Effective mass along ∇y from the ground state's density, in an orthorhombic lattice with space group P222₁

In the infinite continuum, H = −∇² + (∇²√ρ)/√ρ has ground state √ρ, where

ρ = 1 − 0.25 C₁ − 0.4 C₂ + 0.35 C₃ + 0.2 C₄
C₁ = cos y
C₂ = cos x
C₃ = sin y sin z
C₄ = sin x cos z

The coordinates are the phases of the reciprocal basis vectors, in which ∇² = ∂x² + 0.75∂y² + 1.25∂z². For small k along ∇y the lowest band is φ|k|². Bound φ = m/m*, which is also a mean-field condensate's superfluid fraction at this density.

Bounds are rounded outwards (lower ones down, upper ones up). Percentages come from the printed numbers.

For periodic u, the state √ρ exp(iκ(y + u)) has energy κ²J, where J = ⟨ρ|∇(y + u)|²⟩ is a mean over the cell. The best u is exact to order κ², so φ = min J/0.75. Subdividing the cell proves 0.16 ≤ ρ ≤ 1.84, so φ ≥ 0.16. By Cauchy–Schwarz, any conserved current also gives a lower bound. A uniform one gives φ ≥ 1/⟨1/ρ⟩ ≥ 0.80, and straight streamlines (Leggett) the mean of each line's harmonic mean, φ ≥ 0.92. At fixed y, ρ averages to 1 − 0.25 cos y, so the best u(y) gives the harmonic mean of that, φ ≤ 0.969.

Any u has a residual r = ∇·ρ∇(y + u), and correcting it would lower J by exactly ⟨r (−∇·ρ∇)⁻¹ r⟩. Replacing ρ there by its extremes puts the minimum between J − R/0.16 and J − R/1.84, where R = ⟨r (−∇²)⁻¹ r⟩. These ten waves are needed, with −∇²f = tf:

wave | t | mean square
f₁ = sin y | 0.75 | 1/2
f₂ = cos y sin z | 2 | 1/4
f₃ = sin z | 1.25 | 1/2
f₄ = cos x sin y | 1.75 | 1/4
f₅ = sin x sin y cos z | 3 | 1/8
f₆ = cos x cos y sin z | 3 | 1/8
f₇ = sin 2y | 3 | 1/2
f₈ = cos 2y sin z | 4.25 | 1/4
f₉ = sin x cos y sin 2z | 6.75 | 1/8
f₁₀ = sin 2y cos 2z | 8 | 1/4

∇y·∇C₁ = −0.75 f₁, ∇y·∇C₂ = 0, ∇y·∇C₃ = 0.75 f₂ and ∇y·∇C₄ = 0. So u = 0 has r = 0.1875 f₁ + 0.2625 f₂ and R = 0.1875²×(1/2)/0.75 + 0.2625²×(1/4)/2 ≈ 0.03205, giving 0.732 ≤ φ ≤ 0.977, which gains nothing from below. Next vary u in f₁ and f₂.

−∇·(C₁∇f₁) = (3/4) f₇
−∇·(C₂∇f₁) = (3/4) f₄
−∇·(C₃∇f₁) = −(3/4) f₈
−∇·(C₄∇f₁) = (3/4) f₅
−∇·(C₁∇f₂) = (5/8) f₃ + (11/8) f₈
−∇·(C₂∇f₂) = 2 f₆
−∇·(C₃∇f₂) = (3/8) f₇ − f₁₀
−∇·(C₄∇f₂) = (13/8) f₉

With coefficients c₁ and c₂, J = 0.75 − 0.1875 c₁ − 0.13125 c₂ + 0.375 c₁² + 0.5 c₂². Near its minimum, u = 0.25 f₁ + 0.13 f₂ has J ≈ 0.71795 and
r = 0.0025 f₂ + 0.0203125 f₃ + 0.075 f₄ − 0.0375 f₅ + 0.104 f₆ + 0.0298125 f₇ + 0.1103125 f₈ − 0.04225 f₉ + 0.0455 f₁₀.
Then R ≈ 0.00244 (its largest parts being 33% from f₄, 29% from f₈ and 18% from f₆), so 0.936 ≤ φ ≤ 0.956. The best u has the symmetry of ∇y·∇ρ, and all such waves up to a cutoff give:

symmetrized waves in u | J/0.75 ≤ | φ ≥ | φ ≤ | width/(1 − φ) | time
4 with t ≤ 2 | 0.956 | 0.942 | 0.955 | 28% | 0.9 ms
9 with t ≤ 4 | 0.9550 | 0.9462 | 0.9542 | 17% | 5 ms
21 with t ≤ 6.75 | 0.9534 | 0.9518 | 0.9533 | 3.2% | 1 ms
48 with t ≤ 12 | 0.95308 | 0.95287 | 0.95307 | 0.43% | 1 ms
109 with t ≤ 21 | 0.953034 | 0.953013 | 0.953032 | 0.040% | 7 ms
243 with t ≤ 36.75 | 0.9530285 | 0.9530272 | 0.9530284 | 0.0026% | 10 ms

So 1.0492866 ≤ m*/m ≤ 1.0492880. Second order in ρ − 1 gives 1 − 0.03205/0.75, which is provably too high, by about 9.0% of 1 − φ. Along ∇x, φ lies in [0.9073, 0.9074], so that direction is heavier. Along ∇z, φ lies in [0.9724, 0.9725], so that direction is lighter.

Changing the modulation gives:

ρ | second order | certified φ
1 − 0.125 C₁ − 0.2 C₂ + 0.175 C₃ + 0.1 C₄ | 0.9893 | [0.9891, 0.9892]
1 − 0.4 C₂ + 0.35 C₃ + 0.2 C₄ | 0.9885 | [0.9875, 0.9876]
1 − 0.25 C₁ + 0.35 C₃ + 0.2 C₄ | 0.9573 | [0.9555, 0.9556]
1 − 0.25 C₁ − 0.4 C₂ + 0.2 C₄ | 0.9688 | [0.9668, 0.9669]
1 − 0.25 C₁ − 0.4 C₂ + 0.35 C₃ | 0.9573 | [0.9532, 0.9533]